A moment bootstrap for the Hubbard model on the square lattice with flux π at n = 3/4

Spin-½ electrons move on an infinite two-dimensional lattice with sites A and B in each cell. Each cell's bonds, with the far end's cell offset in brackets, are of two types:
  α: A–B, B–A(1,0), with t = 1
  β: A–A(0,1), with t = 1; B–B(0,1), with t = −1
Each site has four bonds.

  H = −Σ_bonds t T_ij + Σ_sites U d_i,

with T_ij = Σ_σ (c†_iσ c_jσ + h.c.), n_i = n_i↑ + n_i↓ and d_i = n_i↑ n_i↓. Here U = 4. There are n = 3/4 electrons per site, or 3/2 per cell, and e is the ground-state energy per site. Which families of operators raise the lower bound on e most?

Bounds on e are rounded outwards (lower ones down, upper ones up). Gaps and percentages come from the rounded bounds.

For any operators O_a, the matrix ⟨O_a† O_b⟩ is positive semidefinite. The expectation values (moments) of a ground state averaged over the symmetries of H obey this. So the least energy of all symmetric moments that do, and that have the given density, is a lower bound, which a sum of squares certifies. Symmetries may change signs of c, so within a type a hopping on a bond of opposite t counts with a minus sign. Sites are named by position, so B10 is site B of cell (1,0). The equation of motion
  [c↑(A11), H] = −[c↑(B01) + c↑(A10) + c↑(B11) + c↑(A12)] + 4 n↓(A11) c↑(A11)
suggests which O to try.

Positive density matrices on single bonds, kept throughout, give e ≥ −2.5616. At that optimum the amplitudes g = ⟨c†_i↑ c_j↑⟩ around a site have Σg² = 4 × 0.3675² ≈ 0.540, above Pauli's limit ⟨n↑⟩(1 − ⟨n↑⟩) = 0.375 × 0.625 ≈ 0.234. Operators are taken from windows: those of radius 0 to 4, counted in bonds, around the site A00 hold 1, 5, 13, 25 and 41 sites. Taking as O every c_i and c†_i in the largest window gives −1.6385. That optimum has Σg² = 4 × 0.2084² ≈ 0.174. The site is empty, spin up, spin down or doubly occupied with probabilities 0.2572, 0.3678, 0.3678 and 0.0072, for which Cauchy–Schwarz allows 0.3678(√0.2572 + √0.0072)² ≈ 0.129, so no state has these moments. Adding b_iσ = (2n_i,−σ − 1)c_iσ gives −1.3790. With windows of radius 0, 1, 2, 3 and 4 this bound is −2.5616, −1.5461, −1.4050, −1.3839 and −1.3790.

Upper bounds come from trial states. Uncorrelated sites, filled at random so as to minimize just the on-site terms, have energy 0. A Hartree–Fock state in a tripled cell (local spins up to 0.14, hardly any net spin) gives e ≤ −1.0776. Separate strips holding 7/8 of the bonds, in matrix-product states of bond dimension 120, give e ≤ −1.0868. A gap is the distance from a lower bound to −1.0868, relative to the energy 1.0868 gained over the uncorrelated sites.

Each round now tries every remaining family and keeps the best. One-site operators fill the window of radius 2, and the others that of radius 1, which has 4 bonds. Here a pair i, j is a bond; a triple i, j, k is any three connected sites; l is two bonds from i; ñ_i = n_i − 1; S is the spin. Adjoints and all spin components are included. The 4-site ρ is the density matrix of the sites A00 B00 A01 B01. A ground state also has ⟨[H, O]⟩ = 0, which is tried for number-conserving O of low degree whose equation needs no new moments. Each entry is the rise of the rounded lower bound, in percent of the distance 0.2922 from −1.3790 to the upper bound, and 0 stands for anything under 0.05.
family | new moments at first | round 1 | round 2 | round 3 | round 4 | round 5 | round 6
{n_i, n_i², S_i, c†_i c_j} | 87 | 0 | 0 | 0.2 | 0.1 | 0 | 0
{c_i c_i, c_i c_j} | 28 | 0 | 0 | 0.1 | 0.1 | 0.1 | 0.1
ñ_i c_j | 124 | 9.9 | 0.2 | 2.5 | kept | kept | kept
S_i c_j | 124 | 20.3 | kept | kept | kept | kept | kept
c†_i c_j c_j | 123 | 0.2 | 0.3 | 2.2 | 2.5 | kept | kept
S_i S_j | 6 | 0 | 0 | 0 | 0 | 0 | 0
c†_i c_j c_k | 808 | 1.3 | 0.5 | kept | kept | kept | kept
c_i c_l | 17 | 0 | 0 | 0 | 0 | 0 | 0
ñ_i c_l | 198 | 0 | 0 | 0.6 | 0.3 | 0.4 | 0.4
S_i c_l | 201 | 0.8 | 0 | 0.7 | 0.8 | 0.9 | 0.8
4-site ρ | 263 | 0.5 | 0 | 0.7 | 0.4 | 0.3 | 0.3
⟨[H, O]⟩ = 0 | 0 | 0 | 0 | 0.1 | 0.4 | 1.1 | kept
Once c†_i c_j c_k is in, the gain from ñ_i c_j grows from 0.2% to 2.5%. Once c†_i c_j c_k is in, the gain from c†_i c_j c_j grows from 0.3% to 2.2%. Most of what ñ_i c_j offered in round 1 is also supplied by S_i c_j.

In the ladder each row adds to those above it. The last columns are some uncertified means at one optimum. Sums and limits use their unrounded values.
added | moments | largest matrix | seconds for this solve alone | lower bound | gap | d_i | T_ij on α | T_ij on β | S_i·S_j on α | S_i·S_j on β | Σg² | its Cauchy–Schwarz limit
bonds only | 18 | 4 | <0.1 | −2.5616 | 136% | 0.095 | 1.470 | 1.470 | −0.233 | −0.233 | 0.540 | 0.224
c_i | 50 | 41 | <0.1 | −1.6385 | 51% | 0.007 | 0.834 | 0.834 | −0.364 | −0.364 | 0.174 | 0.129
b_i | 124 | 82 | 0.2 | −1.3790 | 27% | 0.036 | 0.762 | 0.762 | −0.194 | −0.194 | 0.145 | 0.178
S_i c_j | 248 | 90 | 0.2 | −1.3198 | 21% | 0.050 | 0.759 | 0.759 | −0.086 | −0.086 | 0.144 | 0.193
c†_i c_j c_k | 1062 | 126 | 2 | −1.3182 | 21% | 0.051 | 0.760 | 0.760 | −0.088 | −0.088 | 0.144 | 0.194
ñ_i c_j | 1162 | 134 | 3 | −1.3108 | 21% | 0.052 | 0.760 | 0.760 | −0.084 | −0.084 | 0.144 | 0.196
c†_i c_j c_j | 1262 | 142 | 3 | −1.3036 | 20% | 0.053 | 0.758 | 0.758 | −0.087 | −0.087 | 0.144 | 0.196
⟨[H, O]⟩ = 0 | 1262 | 142 | 3 | −1.3004 | 20% | 0.061 | 0.771 | 0.771 | −0.088 | −0.088 | 0.149 | 0.203
S_i c_l | 1468 | 154 | 4 | −1.2981 | 19% | 0.061 | 0.771 | 0.771 | −0.089 | −0.089 | 0.149 | 0.203
all the others at once | 1948 | 166 | 8 | −1.2959 | 19% | 0.062 | 0.772 | 0.772 | −0.092 | −0.092 | 0.149 | 0.204
A spin with four neighbours has Σ_j S_i·S_j ≥ −1.5. In the row 'c_i', a site holds a spin with probability 0.736, which allows −1.104, yet the sum is −1.457. The later rows respect this to 0.01.

From the bound −1.2981 after round 6, leaving out c_i costs 0.2241; b_i costs 0.0278; S_i c_j costs 0.0158; c†_i c_j c_k costs 0.0140; ñ_i c_j costs 0.0102; c†_i c_j c_j costs 0.0091; ⟨[H, O]⟩ = 0 costs 0.0030; S_i c_l costs 0.0023.

The gap 0.2091 of the best bound splits among the terms of H by the difference of their uncertified means (each T as on the first bond of its type):
term | coefficient per site | mean in the bound | in the best trial state | part of the gap
d_i | 4 | 0.06196 | 0.06931 | 0.0294
T_ij on α bonds | −1 | 0.77182 | 0.71257 | 0.0593
T_ij on β bonds | −1 | 0.77182 | 0.65157 | 0.1203
These approximate parts add up to 0.2090.

Result: −1.2959 ≤ e ≤ −1.0868, a gap of 19%.